Barta's bound for the XY model on a 12-site fragment of the simple cubic lattice

For 12 spins 1/2, H = Σ (SᵢˣSⱼˣ + SᵢʸSⱼʸ) over 15 bonds: 1–2, 2–3, 2–4, 3–5, 4–5, 4–10, 5–6, 5–7, 5–11, 6–8, 6–12, 7–8, 8–9, 10–11, 11–12. Bound the lowest energy E with total Sᶻ = 0, and the step from E to the lowest energy with Sᶻ = 1.

Bounds are rounded outwards (lower ones down, upper ones up) unless marked “about”, and the stars' minima are rounded down. Errors and the step's range come from the printed bounds.

Rotating the sublattice {2,5,8,10,12} by π about z (Marshall) makes every exchange element −1/2, so E ≥ min Hψ/ψ for any ψ > 0 on the 924 configurations with 6 spins down. If a counts antiparallel bonds, ψ = 1 has Hψ/ψ = −0.5a. As a is at most 14 and averages 15×2×6×6/(12×11) = 90/11, −7 ≤ E ≤ −4.090.

Take ψ = tᵃ with t = 1.11. Exchanging an antiparallel bond's spins adds −½t^(the change in a) to the diagonal energy. The worst configuration at each a:
a | configurations | down spins of the worst | Hψ/ψ
14 | 4 | {1,3,4,6,7,11} | −½(t⁻¹ + 2t⁻² + 5t⁻³ + t⁻⁴ + 2t⁻⁵ + 3t⁻⁶) ≥ −4.815
13 | 8 | {1,3,4,6,8,11} | −½(t + 1 + t⁻¹ + 2t⁻² + 5t⁻³ + 3t⁻⁴) ≥ −5.134
12 | 18 | {2,5,6,7,9,10} | −½(t + 1 + 3t⁻¹ + 4t⁻² + 2t⁻³ + t⁻⁴) ≥ −5.091
11 | 52 | {1,3,4,5,8,11} | −½(t² + 2t + 3t⁻¹ + 4t⁻² + t⁻³) ≥ −5.067
10 | 122 | {1,4,5,6,9,11} | −½(2t³ + 4 + 4t⁻¹) ≥ −5.170
9 | 184 | {1,3,5,6,9,11} | −½(t⁴ + t³ + 2t + 3 + 2t⁻¹) ≥ −4.954
8 | 204 | {1,3,5,7,9,11} | −½(2t⁴ + 4t + 2) ≥ −4.739
7 | 172 | {1,2,4,6,8,10} | −½(t⁴ + 2t³ + t² + 2t + 1) ≥ −4.353
6 | 114 | {2,4,7,8,9,10} | −½(2t⁴ + 2t³ + t + 1) ≥ −3.941
5 | 32 | {1,2,4,8,9,10} | −½(t⁶ + 2t³ + t² + t) ≥ −3.474
4 | 14 | {1…5,7} | −½(2t⁴ + 2t³) ≥ −2.886
So E ≥ −5.170. Raising t worsens the row a = 10, and lowering it a = 13. Numerically, those values of a hold 24% and 4.5% of the true state's weight.

For comparison, a star of d bonds with Sᶻ = m has its lowest level at −Δ/4 − ½√((d+1)²/4 + (Δ² − 1)m²) if |m| ≤ (d − 1)/2, where Δ = 0 is the zz coupling. Its polarized states, at Δd/4, lie higher. H is the sum of the stars of 2, 3 and 5 bonds around {2,5,8,10,12}, with the minima −½√(1.5² − 1×0.5²), −4/4 and −6/4, so E ≥ −2×0.708 − 2×1 − 1.5 = −4.916.

The eigenvector certifies −4.47591 ≤ E ≤ −4.47590. Barta's and Rayleigh's bounds, each optimized, with parameters counted after symmetry and errors relative to that upper end:
  tᵃ (1 parameter): −5.164 (15%) and −4.375 (2.3%)
  a factor per bond (8 parameters): −4.900 (9.5%) and −4.428 (1.1%)
  + pairs at distance 2 (20 parameters): −4.606 (2.9%) and −4.4694 (0.15%)
  + all pairs (29 parameters, 0.1 s): −4.553 (1.7%) and −4.4731 (0.063%)
Rayleigh's best t is about 1.184, and at its unrounded value Barta's bound is about −5.3.

With 5 spins down, such functions give [−4.486, −4.376]. So by them alone the step lies between −4.486 + 4.4731 = −0.0129 and −4.376 + 4.553 = 0.177, which doesn't even show its sign. That sector's eigenvector certifies [−4.37952, −4.37951], and the two eigenvectors narrow the difference to [0.09638, 0.0964].